Building the Kantorovich potential of six electrons on 11 sites of a kagome lattice

A finite lattice model has six electrons, at most one per site. Along two unit vectors at 60°, the sites are A (2,0), B (2,1), C (6,1), D (1,2), E (2,2), F (3,2), G (4,2), H (5,2), J (0,3), K (2,3), L (1,4):

   A
    B       C
   D E F G H
  J   K
     L

The Coulomb pair energy 36/r is rounded to w = 36, 21, 18, 14, 12, 10, 10, 9, 8, 8, 7 at squared distances r² = 1, 3, 4, 7, 9, 12, 13, 16, 19, 21, 28. The mean occupations are ρ = A 0.3, B 0.4, C 0.6, D 0.3, E 0.5, F 0.9, G 0.9, H 0.9, J 0.3, K 0.5, L 0.4. A plan is a mixture of configurations (lists of occupied sites) with these means, and V is the least mean repulsion of any plan. No quantum state with these occupations has less.

The pair energies are
   B C  D  E  F  G  H  J  K  L
A 36 8 21 18 14 10  8 14 12 10
B    9 36 36 21 14 10 18 18 14
C       8 10 14 21 36  7 10  8
D         36 18 12  9 36 21 18
E            36 18 12 21 36 21
F               36 18 14 36 18
G                  36 10 21 14
H                      8 14 10
J                        18 21
K                           36

Given any potential u on the sites, call a configuration's repulsion minus its sum of u its net energy. If c is the lowest of the 462 net energies, averaging gives V ≥ c + Σ u_i ρ_i. Start from u = 0. The lowest configuration is ACFHJL, so V ≥ c = 8 + 14 + 8 + 14 + 10 + 14 + 36 + 7 + 8 + 18 + 14 + 18 + 8 + 10 + 21 = 208.

If every lowest configuration has at most k electrons in a set S, but ρ(S) > k, raising u on S by δ gains δ(ρ(S) − k), until a fuller configuration ties. Each step scans many sets for an S with a large gain. It lists the configurations that are lowest, then one that ties with them soonest and its present net energy. A site written twice counts double, and is raised by 2δ.
1. S = EFGHK has ρ = 3.7 but gets 2 from ACFHJL. ACFHJK has 3 there, at 231, so δ = 23. Now u = (0, 0, 0, 0, 23, 23, 23, 23, 0, 23, 0), c = 162, V ≥ 247.1.
2. S = BDEFG has ρ = 3 but gets at most 2 from ACFHJK, ACFHJL, AEGHJL. AEFGHJ has 3 there, at 273 − 23 − 23 − 23 − 23 = 181, so δ = 19. Now u = (0, 19, 0, 19, 42, 42, 42, 23, 0, 23, 0), c = 124, V ≥ 266.1.
3. S = BCDEFGHK has ρ = 5 but gets at most 4 from AEFGHJ, AEGHJL. ADEFGH has 5 there, at 302 − 19 − 42 − 42 − 42 − 23 = 134, so δ = 10. Now u = (0, 29, 10, 29, 52, 52, 52, 33, 0, 33, 0), c = 84, V ≥ 276.1.
4. S = BCEFHKL has ρ = 4.2 but gets 3 from ADEFGH, AEFGHJ. BCDFHK has 5 there, at 278 − 29 − 10 − 29 − 52 − 33 − 33 = 92, so δ = 8/2 = 4. Now u = (0, 33, 14, 29, 56, 56, 52, 37, 0, 37, 4), c = 72, V ≥ 280.9.
5. S = CFGHKL has ρ = 4.2 but gets at most 4 from ADEFGH, AEFGHJ, BCDFHK, BCEGHK. BCFGHL has 5 there, at 279 − 33 − 14 − 56 − 52 − 37 − 4 = 83, so δ = 11. Now u = (0, 33, 25, 29, 56, 67, 63, 48, 0, 48, 15), c = 28, V ≥ 283.1.
6. S = AJ has ρ = 0.6 but gets none from BCDFHK, BCEGHK, BCFGHL. ACDFGK has 1 there, at 262 − 25 − 29 − 67 − 63 − 48 = 30, so δ = 2. Now u = (2, 33, 25, 29, 56, 67, 63, 48, 2, 48, 15), c = 28, V ≥ 284.3.
7. S = CEFGHJ has ρ = 4.1 but gets at most 4 from ACDFGK, ACDFHK, ACEFGL, ACEFHL, ACEGHK, ADFGHL, AEFGHL, BCDFHK, BCEGHK, BCFGHL, BCFHJK. CDEFGH has 5 there, at 320 − 25 − 29 − 56 − 67 − 63 − 48 = 32, so δ = 4. Now u = (2, 33, 29, 29, 60, 71, 67, 52, 6, 48, 15), c = 12, V ≥ 284.7.
8. S = FGHK has ρ = 3.2 but gets at most 3 from ACEFGL, ACEFHL, ACEGHK, AEFGHL, BCEGHK, BCFGHL, BCFHJK, CDEFGH, CEFGHJ. BCFGHK has 4 there, at 314 − 33 − 29 − 71 − 67 − 52 − 48 = 14, so δ = 2. Now u = (2, 33, 29, 29, 60, 73, 69, 54, 6, 50, 15), c = 6, V ≥ 285.1.
9. S = ABDGJ has ρ = 2.2 but gets 2 from ACEGHK, AEFGHL, BCEGHK, BCFGHK, BCFGHL, BCFHJK, CDEFGH, CDFGHK, CEFGHJ. BCFGJK has 3 there, at 267 − 33 − 29 − 73 − 69 − 6 − 50 = 7, so δ = 1. Now u = (3, 34, 29, 30, 60, 73, 70, 54, 7, 50, 15), c = 4, V ≥ 285.3.
10. S = BDDEJKLL has ρ = 3.1 but gets at most 3 from ACEGHK, AEFGHL, BCEGHK, BCFGHK, BCFGHL, BCFGJK, BCFHJK, BFGHJK, CDEFGH, CDFGHK, CEFGHJ. CDFGHL has 4 there, at 276 − 29 − 30 − 73 − 70 − 54 − 15 = 5, so δ = 1. Now u = (3, 35, 29, 32, 61, 73, 70, 54, 8, 51, 17), c = 1, V ≥ 285.4.

The lowest configurations can now be mixed into ρ, and such a plan attains the bound:
probability | configuration | repulsion | sum of u
0.3 | AEFGHL | 279 | 278
0.1 | BCEGHK | 301 | 300
0.1 | BCFGJK | 267 | 266
0.1 | BCFHJK | 251 | 250
0.1 | BFGHJK | 292 | 291
0.1 | CDEFGH | 320 | 319
0.1 | CDFGHK | 310 | 309
0.1 | CDFGHL | 276 | 275
Hence V = 0.3·279 + 0.1·301 + 0.1·267 + 0.1·251 + 0.1·292 + 0.1·320 + 0.1·310 + 0.1·276 = 285.4, which is 36.25 below the mean field, Σ_{i<j} w_ij ρ_i ρ_j = 321.65. Relative to that 36.25, the gap was 214% initially, 53% after step 2, 6.3% after step 5, 0.83% after step 8 and 0.28% after step 9.

Other starting points would have given:
trial potential | u, rounded | lowest | V ≥ | gap
the Hartree potential Σ_{j≠i} w_ij ρ_j | 78, 106, 88, 107, 129, 122, 118, 99, 83, 125, 91 | ACEGJK | 257.1 | 78%
the Fermi–Amaldi potential, 5/6 of Σ_{j≠i} w_ij ρ_j | 65, 88, 73, 89, 107, 102, 98, 82, 69, 104, 76 | ACEGJK | 253.6 | 88%
the potential of ρ less the one unit of charge nearest the site (its own first) | 57, 84, 73, 82, 111, 119, 114, 95, 64, 107, 71 | BCFGJK | 276.9 | 23%